Ising model on the square lattice, with J₁, J₃, J₅ and J₆

The infinite square lattice consists of the integer points (x, y), with metric R² = x² + y². Each site has a spin σ = ±1, and H = Σ J σᵢσⱼ, counting each pair once, with couplings labelled by symmetry class.

class | R² | example | pairs per site
1 | 1 | (0,0) to (1,0) | 2
3 | 4 | (0,0) to (2,0) | 2
5 | 8 | (0,0) to (2,2) | 2
6 | 9 | (0,0) to (3,0) | 2

Bound the ground-state energy per site, E₀, for (J₁, J₃, J₅, J₆) = (4, 2, 1, 1), (−3, 1, −1, 1), (6, 2, 1, −3) and (8, 1, 3, −3).

With spatial averages C = ⟨σᵢσⱼ⟩, the energy per site is E = 2J₁C₁ + 2J₃C₃ + 2J₅C₅ + 2J₆C₆. An inequality that holds in every state of a small cluster can be averaged over all the cluster's symmetry images. That makes it a linear constraint on these moments in any configuration, periodic or not. Below, a, b, c, … are the values on a cluster's sites, in order, and brackets give the classes of their pairs. Each step adds a constraint that the last optimum violates, and minimizes E again. The steps were picked from a wider search, with the final certificate known.

For (4, 2, 1, 1), E = 8C₁ + 4C₃ + 2C₅ + 2C₆. Term by term, E ≥ −16 at the moments (C₁, C₃, C₅, C₆) = (−1, −1, −1, −1).
On the straight row a (0,0), b (1,0), c (2,0) [ab, bc in class 1; ac in 3], ⟨(a+b+c)²⟩ = 3 + 4C₁ + 2C₃ ≥ 1, as the sum is odd, so L₁ = 1 + 2C₁ + C₃ ≥ 0. It was −2 at the last optimum; now linear programming gives E ≥ −8 at (−1, 1, −1, −1).
On the right triangle a (0,0), b (2,0), c (0,2) [ab, ac in 3; bc in 5], (b+c−a)² ≥ 1 gives L₂ = 1 − 2C₃ + C₅ ≥ 0. It was −2, but (−1/2, 0, −1, −1) still reaches −8.
On (0,0), (1,0), (3,0) [ab in 1; bc in 3; ac in 6], (a+b+c)² ≥ 1 gives L₃ = 1 + C₁ + C₃ + C₆ ≥ 0. It was −1/2; now E ≥ −7 at (−1/2, 0, −1, −1/2).
The certificate is E + 7 = 3L₁ + (1/2)L₂ + 2L₃ + (3/2)(1 + C₅), in which no term is negative. From above, a search of periodic cells suggests σ = −1 only where 2x + y ≡ 0, 1 mod 4 (4-site cell). Per cell 6 of 8, 4 of 8, 8 of 8 and 6 of 8 pairs are antiparallel, which matches the optimum, so E₀ = −7.
Relative to the ordering energy (a uniformly random configuration’s energy minus this one’s), 7, the gap went 129%, 14%, 14%, 0, and dropping one constraint reopens it to 71% (L₁), 14% (L₂) or 14% (L₃). For general couplings the multipliers are J₁ − J₆ on L₁, (J₁ − 2J₃ + J₆)/2 on L₂, 2J₆ on L₃ and (2J₃ + 4J₅ − J₁ − J₆)/2 on (1 + C₅). Varying J₅ alone, the proof holds for J₅ ≥ 1/4. Below 1/4 the structure is beaten by σ = −1 only where x + y ≡ 0 mod 2 (2-site √2×√2 cell), with moments (−1, 1, 1, −1).

For (−3, 1, −1, 1), E = −6C₁ + 2C₃ − 2C₅ + 2C₆. With L₁ to L₃, E ≥ −12 at (1, −1, 1, −1).
On the sites of L₁, (a−b+c)² ≥ 1 gives L₄ = 1 − 2C₁ + C₃ ≥ 0. It was −2; now E ≥ −8 at (1, 1, 1, −1).
On the sites of L₃, (a−b+c)² ≥ 1 gives L₅ = 1 − C₁ − C₃ + C₆ ≥ 0. It was −2; now E ≥ −20/3 at (1/3, −1/3, 1, −1).
On a (1,0), b (2,0), c (0,2), d (−2,0) [ab in 1; bc, cd in 5; da in 6], one of a = b, b = c, c = d, d ≠ a must fail. Their failure rates obey (1 − C₁)/2 + 2(1 − C₅)/2 + (1 + C₆)/2 ≥ 1, or L₆ = 2 − C₁ − 2C₅ + C₆ ≥ 0. It was −4/3; now E ≥ −16/3 at (1/3, −1/3, 1/3, −1).
The certificate is E + 16/3 = (7/3)L₄ + (1/3)L₅ + L₆ + (2/3)(1 + C₆). Take σ = −1 only where x − y ≡ 0, 1, 2 mod 6 (6-site cell). Per cell 4 of 12, 8 of 12, 4 of 12 and 12 of 12 pairs are antiparallel, which matches the optimum, so E₀ = −16/3.
Relative to the ordering energy, 16/3, the gap went 125%, 50%, 25%, 0, and dropping one constraint reopens it to 88% (L₄), 8.3% (L₅) or 25% (L₆). The simpler choice of σ = +1 everywhere has moments (1, 1, 1, 1), so the certificate's nonzero term is 1 + C₆ = 2, and it lies (2/3)·2 = 4/3 above the lower bound.

For (6, 2, 1, −3), E = 12C₁ + 4C₃ + 2C₅ − 6C₆. With L₁ to L₆, E ≥ −14 at (−1/2, 0, −1, 1).
On the sites of L₃, (a+b−c)² ≥ 1 gives L₇ = 1 + C₁ − C₃ − C₆ ≥ 0. It was −1/2; now E ≥ −40/3 at (−1/3, −1/3, −1, 1).
On the sites of L₂, (a+b+c)² ≥ 1 gives L₈ = 1 + 2C₃ + C₅ ≥ 0. It was −2/3; now E ≥ −12 at (−1/3, −1/3, −1/3, 1).
On a (0,−1), b (−1,0), c (0,0), d (1,0), e (2,0), f (0,1), g (0,2) [ac, bc, cd, cf, de, fg in 1; ab, ad, bf, df in a further class 2, with R² = 2; af, bd, ce, cg in 3; ae, bg, dg, ef in a further class 4, with R² = 5; eg in 5; ag, be in 6], ⟨(c+d+2e+f+2g−a−b)²⟩ = 13 + 8C₁ + 4C₃ + 8C₅ − 8C₆ ≥ 1, so L₉ = 3 + 2C₁ + C₃ + 2C₅ − 2C₆ ≥ 0. It was −2/3; now E ≥ −34/3 at (−1/3, −1/3, 0, 1).
On a (−1,0), b (0,0), c (1,0), d (2,0), e (0,1), f (1,1), g (2,1), k (−1,2), l (0,2), m (1,2), o (2,2), add these lines, whose means follow the arrows:
  bc + be + cd + cf + dg + ef + el + fg + fm + go + lm + mo → 12C₁
  bd + bl + cm + do + eg + lo → 6C₃
  8(am + ck) + bo + dl → 18C₅
  −12(ad + ko) → −24C₆
  bf + ce + cg + em + fl + gm − 3(df + fo) → 0, in class 2
  4(af + fk) + bg + bm + cl + de + eo + gl − 7(co + dm) → 0, in class 4
Over 2¹¹ states the least sum is −28, so L₁₀ = 14 + 6C₁ + 3C₃ + 9C₅ − 12C₆ ≥ 0. It was −1; now E ≥ −100/9 at (−1/3, −1/3, 1/9, 1).
The certificate is E + 100/9 = (14/3)L₁ + (4/3)L₇ + (2/9)L₁₀ + 2(1 − C₆). Take σ = −1 only at (0,0), (2,0), (1,1), (2,2), with periods (3,0), (0,3) (9-site 3×3 cell). Per cell 12 of 18, 12 of 18, 8 of 18 and 0 of 18 pairs are antiparallel, which matches the optimum, so E₀ = −100/9.
Relative to the ordering energy, 100/9, the gap went 26%, 20%, 8.0%, 2.0%, 0, and dropping one constraint reopens it to 80% (L₁), 16% (L₇) or 2.0% (L₁₀). As C₅ = 1/9 − (1/3)L₁ + (1/9)L₁₀ − (4/3)(1 − C₆), any configuration within ε of E₀ has 1/9 − (2/3)ε ≤ C₅ ≤ 1/9 + (1/2)ε.

For (8, 1, 3, −3), E = 16C₁ + 2C₃ + 6C₅ − 6C₆. With L₁ to L₁₀, E ≥ −104/7 at (−4/7, 1/7, −5/7, 2/7).
On a (1,0), b (−2,0), c (0,2), d (2,0) [da in 1; bc, cd in 5; ab in 6], one of a = b, b ≠ c, c ≠ d, d ≠ a must fail. Their failure rates obey (1 − C₆)/2 + 2(1 + C₅)/2 + (1 + C₁)/2 ≥ 1, or L₁₁ = 2 + C₁ + 2C₅ − C₆ ≥ 0. It was −2/7; now E ≥ −14 at (−3/5, 1/5, −3/5, 1/5).
On (0,0), (1,1), (2,2) [ab, bc in 2; ac in 5], (a−b+c)² ≥ 1 gives 1 + C₅ − 2C₂ ≥ 0. On a (0,0), b (1,0), c (2,0), d (0,1), e (0,2) [ab, ad, bc, de in 1; bd in 2; ac, ae in 3; be, cd in 4; ce in 5], ⟨(a+b+c+d+e)²⟩ = 5 + 8C₁ + 4C₃ + 2C₅ + 2C₂ + 4C₄ ≥ 1, so 2 + 4C₁ + 2C₃ + C₅ + C₂ + 2C₄ ≥ 0. On a (0,−2), b (−2,0), c (0,0), d (1,0), e (0,1) [cd, ce in 1; de in 2; ac, bc in 3; ad, be in 4; ab in 5; ae, bd in 6], ⟨(c+d+e−a−b)²⟩ = 5 + 4C₁ − 4C₃ + 2C₅ − 4C₆ + 2C₂ − 4C₄ ≥ 1, so 2 + 2C₁ − 2C₃ + C₅ − 2C₆ + C₂ − 2C₄ ≥ 0. Adding these three cancels C₂ and C₄ and leaves L₁₂ = 5 + 6C₁ + 3C₅ − 2C₆ ≥ 0. It was −4/5; now E ≥ −40/3 at (−4/9, −1/9, −1/3, 2/3).
On a (0,0), b (1,0), c (2,0), d (0,1), e (0,2) [ab, ad, bc, de in 1; bd in 2; ac, ae in 3; be, cd in 4; ce in 5], ⟨(a+b+c+d+e)²⟩ = 5 + 8C₁ + 4C₃ + 2C₅ + 2C₂ + 4C₄ ≥ 1, so 2 + 4C₁ + 2C₃ + C₅ + C₂ + 2C₄ ≥ 0. On the centred square a (0,0), b (2,0), c (1,1), d (0,2), e (2,2) [ac, bc, cd, ce in 2; ab, ad, be, de in 3; ae, bd in 5], ⟨(a+b−c+d+e)²⟩ = 5 + 8C₃ + 4C₅ − 8C₂ ≥ 1, so 1 + 2C₃ + C₅ − 2C₂ ≥ 0. On a (0,−2), b (−2,0), c (0,0), d (1,0), e (0,1) [cd, ce in 1; de in 2; ac, bc in 3; ad, be in 4; ab in 5; ae, bd in 6], ⟨(c+d+e−a−b)²⟩ = 5 + 4C₁ − 4C₃ + 2C₅ − 4C₆ + 2C₂ − 4C₄ ≥ 1, so 2 + 2C₁ − 2C₃ + C₅ − 2C₆ + C₂ − 2C₄ ≥ 0. Adding these three cancels C₂ and C₄ and leaves L₁₃ = 5 + 6C₁ + 2C₃ + 3C₅ − 2C₆ ≥ 0. It was −2/9; now E ≥ −13 at (−1/2, 0, −1/3, 1/2).
The certificate is E + 13 = L₁ + 2L₇ + (1/2)L₁₂ + (3/2)L₁₃. Take σ = −1 only where 4x − y ≡ 0, 1, 3, 5, 8, 10 mod 12 (12-site cell). Per cell 18 of 24, 12 of 24, 16 of 24 and 6 of 24 pairs are antiparallel, which matches the optimum, so E₀ = −13.
Relative to the ordering energy, 13, the gap went 14%, 7.7%, 2.6%, 0, and dropping one constraint reopens it to 7.7% (L₁), 7.7% (L₇), 1.9% (L₁₂) or 2.6% (L₁₃). For general couplings the multipliers are (3J₁ − 4J₅ + 3J₆)/3 on L₁, (−4J₅ − 6J₆)/3 on L₇, (3J₁ − 6J₃ + 4J₅ + 9J₆)/6 on L₁₂ and (2J₃ − J₁ − 3J₆)/2 on L₁₃. Varying J₃ alone, the proof holds for −1/2 ≤ J₃ ≤ 3/2. Below −1/2 the structure is beaten by σ = −1 only where 3x + 2y ≡ 0, 1, 2 mod 6 (6-site cell), with moments (−2/3, 1/3, −1/3, 0).

The searches whose results were kept took 0.7 s.